He₂³⁺ at a bond length of 6, lowest πu state: finding a lower bound with a short, complete proof

An electron moves around two fixed nuclei on the z axis: A, of charge 2, at z = −3, and B, of charge 2, at z = 3. Its distances are a from A and b from B. E is the lowest level with angular momentum 1 about the z axis. In atomic units, without the constant Coulomb energy between A and B,
  H = −∇²/2 + V, with V = −2/a − 2/b.
A large variational calculation gives a computed E, which guides the searches but is not used in the proofs. The task is to prove a lower bound without a basis set, and to find an upper bound.

Use the prolate spheroidal coordinates λ = (a + b)/6 and μ = (a − b)/6, and let p = λ² − μ², so that λ ≥ 1, −1 ≤ μ ≤ 1 and V = −4λ/(3p). The lowest state is unique and has no nodes beyond those that its symmetry forces, so it is χ times a function of λ and μ that is even in μ, where χ = x + iy. As ∇²χ = 0, ∇²(χf) = χΔf, where Δf = ∇²f + 2∇χ·∇f/χ. Then
  |∇λ|² = (λ² − 1)/(9p), |∇μ|² = (1 − μ²)/(9p), ∇λ·∇μ = 0, Δλ = 4λ/(9p), Δμ = −4μ/(9p).

The local energy of φ = χ exp(−S) is
  W = Hφ/φ = V + ΔS/2 − |∇S|²/2.
For any state ψ of this form, integration by parts gives ⟨ψ|H − W|ψ⟩ = ∫|∇ψ − ψ∇φ/φ|²/2 ≥ 0, so E ≥ inf W (Barta's inequality). Here S must be finite inside the region. It may have cusps, but no kink across a surface, which would add a delta function to W. To be checked by hand, the proof must be short, so allow at most 25 terms in the numerator of W minus a constant, as one fraction in λ and μ. Limits are for ε → 0⁺. Proved bounds are rounded outwards, the window comes from the printed bounds, and its percentage is rounded up.

A beam search adds simple terms to S one at a time, within that limit, with constants sized from the variational calculation. At each step it keeps up to three forms of S, judged by their gap to the computed E and the length of the numerator, and in all it tries about 170. The steps below retrace the start of the winning form, and show in hindsight that all but the last fall short of the final bound. Each new term is compared with others that are picked afterwards, from those that do clearly worse, or from the best few of those that are too long for the search.

Start with S = αλ, for which
  W = −α²(λ² − 1)/(18p) + 2(α − 6)λ/(9p).
A search over simple configurations finds a few that bound inf W from above.
  At λ = 1 + ε, μ = 1 (at B), εW tends to C₁ = α/9 − 2/3, which must not be negative.
  At λ = 1.5, μ = 1 (on the axis, 1.5 from B), W is W₁ = −α²/18 + 4α/15 − 8/5.
So inf W ≤ W₁ + 2C₁ = −α²/18 + 22α/45 − 44/15 = −418/225 − (5α − 22)²/450. Whatever the coefficients, that is at most −1.8.

Some candidates for a term βf, with all the coefficients optimized (computed):
  f | terms in the numerator | best β | inf W
  μ⁴ | 7 | −1.0 | −1.01
  λ² | 6 | no gain (meaning under about 1% of what is left to gain)
  ln(1 + μ²) | 10 | −2.6 | −0.88
  μ²/(1 + μ²) | 16 | −4.5 | −1.00
  μ⁶ | 8 | −0.78 | −1.11
  ln(1 + λ) | 6 | no gain
The winning form has f = ln(1 + μ²), for which Δf = (2(1 − 5μ²)/(1 + μ²) + 4(μ⁴ − μ²)/(1 + μ²)²)/(9p), so that S = αλ + β ln(1 + μ²) and
  W = −α²(λ² − 1)/(18p) + 2(α − 6)λ/(9p) + β(1 − μ²)/(9p(1 + μ²)) − 4βμ²/(9p(1 + μ²)) − 2(β² + β)μ²(1 − μ²)/(9p(1 + μ²)²).
A search over simple configurations finds a few that bound inf W from above.
  At λ = 1.5, μ = 1 (on the axis, 1.5 from B), W is W₁ = −α²/18 + 4α/15 − 8β/45 − 8/5.
  At λ = 1.25, μ = 0 (in the midplane), W is W₂ = −α²/50 + 8α/45 + 16β/225 − 16/15.
So inf W ≤ 2W₁/7 + 5W₂/7 = −19α²/630 + 64α/315 − 128/105 = −5248/5985 − (19α − 64)²/11970. Whatever the coefficients, that is at most −0.876.

Some candidates for a term γf, with all the coefficients optimized (computed):
  f | terms in the numerator | best γ | inf W
  μ⁴ | 13 | −0.10 | −0.8615
  1/λ² | 25 | 0.082 | −0.8754
  μ²/(3 + λ) | 29 | −2.1 | −0.8656
  ln(3 + λ + μ) + ln(3 + λ − μ) | 30 | no gain
  1/λ | 22 | 0.21 | −0.8746
The winning form has f = μ⁴, for which Δf = 4(3μ² − 7μ⁴)/(9p), so that S = αλ + β ln(1 + μ²) + γμ⁴ and
  W = −α²(λ² − 1)/(18p) + 2(α − 6)λ/(9p) + 2γμ²(1 − μ²)/(3p) − 8γμ⁴/(9p) + β(1 − μ²)/(9p(1 + μ²)) − 4βμ²/(9p(1 + μ²)) − 2βμ²(1 − μ²)/(9p(1 + μ²)²) − (1 − μ²)(4γμ³ + 2βμ/(1 + μ²))²/(18p).
A search over simple configurations finds a few that bound inf W from above.
  At λ = 1.25, μ = 2/3 (1.8 from B), W is W₁ = −9α²/322 − 640β²/27209 − 10240βγ/169533 − 40960γ²/1056321 + 40α/161 − 2928β/27209 − 128γ/13041 − 240/161.
  At λ = 1.5, μ = 0 (in the midplane), W is W₂ = −5α²/162 + 4α/27 + 4β/81 − 8/9.
  At λ = 1.5, μ = 1 (on the axis, 1.5 from B), W is W₃ = −α²/18 + 4α/15 − 8β/45 − 32γ/45 − 8/5.
So inf W ≤ 10465W₁/17324 + 9387W₂/34648 + W₃/8 = −1673α²/51972 − 800β²/56303 − 12800βγ/350811 − 665600γ²/28415691 + 4841α/21655 − 41579β/563030 − 166316γ/1754055 − 29046/21655, which is concave. Whatever the coefficients, that is at most −0.8572.

Some candidates for a term δf, with all the coefficients optimized (computed):
  f | terms in the numerator | best δ | inf W
  λ² | 19 | no gain
  1/λ | 25 | 0.23 | −0.8558
  ln(λ² + μ²) | 37 | −0.12 | −0.8601
  ln(1 + λ) | 20 | −1.2 | −0.8546
  ln(0.5 + λ) | 27 | −0.79 | −0.8541
  ln(1.5 − μ²) | 19 | −0.035 | −0.8613
The winning form has f = ln(1 + λ), for which Δf = (4λ/(1 + λ) − (λ² − 1)/(1 + λ)²)/(9p), so that S = αλ + β ln(1 + μ²) + γμ⁴ + δ ln(1 + λ).
The winning form has one more term, μ⁶, which raises inf W to about −0.8544 (computed). But no short proof is found beyond this step, so stop here.
This step's optimum has α ≈ 3.92, β ≈ −2.31, γ ≈ −0.103 and δ ≈ −1.18. To leave room to round the coefficients, aim for E ≥ −0.8548. No short proof of that is found, so settle for E ≥ −0.855. The best bound proved along the way is E ≥ −0.8548, with S = 98λ/25 − 231 ln(1 + μ²)/100 − μ⁴/10 − 59 ln(1 + λ)/50, but its proof is not short enough to check by hand.

Round the coefficients to fractions one at a time, optimizing the rest again. Repeat with larger denominators, and keep the shortest proof found. With S = 3.92λ − 2.305 ln(1 + μ²) − 0.105μ⁴ − 1.185 ln(1 + λ),
  p(V + 0.855) = 171λ²/200 − 4λ/3 − 171μ²/200
  pΔS/2 = 196λ/225 − 79λ/(300(1 + λ)) + 79(λ² − 1)/(1200(1 + λ)²) − 7μ²(1 − μ²)/100 + 7μ⁴/75 − 461(1 − μ²)/(1800(1 + μ²)) + 461μ²/(450(1 + μ²)) + 461μ²(1 − μ²)/(900(1 + μ²)²)
  p|∇S|²/2 = (98/25 − 237/(200(1 + λ)))²(λ² − 1)/18 + (1 − μ²)(−0.42μ³ − 4.61μ/(1 + μ²))²/18
The variables separate, as p(W + 0.855) = F + G with
  F = −104λ/225 + 171λ²/200 − 79λ/(300(1 + λ)) + 79(λ² − 1)/(1200(1 + λ)²) − (98/25 − 237/(200(1 + λ)))²(λ² − 1)/18
  G = −37μ²/40 + 49μ⁴/300 − 461/(1800(1 + μ²)) + 461μ²/(360(1 + μ²)) + 461μ²/(900(1 + μ²)²) − 461μ⁴/(900(1 + μ²)²) − (1 − μ²)(−0.42μ³ − 4.61μ/(1 + μ²))²/18
Numerically, F is lowest near λ = 1.24, at 0.25934, and G near μ = 0.81, at −0.25909. As p > 0, it is enough to prove F ≥ 0.2592 and G ≥ −0.2592.
Clearing the denominators of F,
  N = 720000(1 + λ)(F − 0.2592) = 65185 − 103137λ + 39760λ² + 944λ³
Put λ = 1 + v, with v ≥ 0. Then
  N = 2752 − 20785v + 42592v² + 944v³
Rounding each coefficient down gives N ≥ 2Q, where
  Q = 1375 − 10400v + 21250v² + 472v³
    Its terms come closest to cancelling near v = 0.25, so try simple squares, including some that are small there, and choose among them by linear programming:
    = 1300(1 − 4v)² + 75 + 450v² + 472v³
Clearing the denominators of G,
  M = 180000(1 + μ²)²(0.2592 + G) = 556 − 9109μ² + 55153μ⁴ − 109464μ⁶ + 66360μ⁸ + 1764μ¹⁰ + 1764μ¹²
Using the symmetry, take 0 ≤ μ ≤ 1. Then
  M = 556 − 9109μ² + 55153μ⁴ − 109464μ⁶ + 66360μ⁸ + 1764μ¹⁰ + 1764μ¹²
    Its terms come closest to cancelling near μ² = 0.67, so try simple squares, including some that are small there, and choose among them by linear programming:
    = 6μ⁴(2 − 3μ²)²(215 + 70μ² + 28μ⁴) + 134(2 − 17μ² + 21μ⁴)² + 20 + 3μ² + 11μ⁴ + 12μ⁶ + 24μ⁸ + 252μ¹²
In the final forms, every term is a product of squares and of factors that are nonnegative in the allowed ranges, so W ≥ −0.855 everywhere, and E ≥ −0.855.

For an upper bound, try ψ = χP exp(−S), with S = αλ and P a polynomial. With the parameters optimized (computed), a constant polynomial gives −0.79842.
For one more term in it, seven candidates are tried. The best, and a few of those that do clearly worse, would give:
  λ³: −0.79851
  μ²: −0.84914
  λ²: −0.79852
  μ⁴: −0.84533
Keep μ².
The other six are tried for the next term, and are listed in the same way:
  μ⁴: −0.85300
  λ³: −0.84917
  λ: −0.84914
  λ²μ²: −0.84915
Keep μ⁴.

Take S = 24λ/7 and P = 5 + 11μ² + 11μ⁴. By the variational principle E ≤ ⟨WP² + |∇P|²/2⟩/⟨P²⟩, where ⟨X⟩ is the mean of X with weight |χ|² exp(−2S). Here
  W = V + ΔS/2 − |∇S|²/2 = 4(8 − 7λ − 8λ²)/(49p)
  P² = 25 + 110μ² + 231μ⁴ + 242μ⁶ + 121μ⁸
  |∇P|²/2 = 242(μ² + 3μ⁴ − 4μ⁸)/(9p)
The volume element times |χ|² is proportional to (1 − μ²)(λ² − 1)(λ² − μ²), with μ from 0 to 1 and λ from 1 to ∞. Every integrand is then a polynomial times exp(−kλ), and the integrals Aₙ of λⁿ exp(−kλ) obey Aₙ = A₀ + nAₙ₋₁/k.
With the exact means, ⟨P²⟩ ≈ 69.9069 and ⟨WP² + |∇P|²/2⟩ ≈ −59.6291, which proves E ≤ −0.85297.

Together, −0.855 ≤ E ≤ −0.85297, a window of 0.00203. The continuum for this symmetry starts at 0, so the state is bound, and the window is at most 0.24% of its binding energy.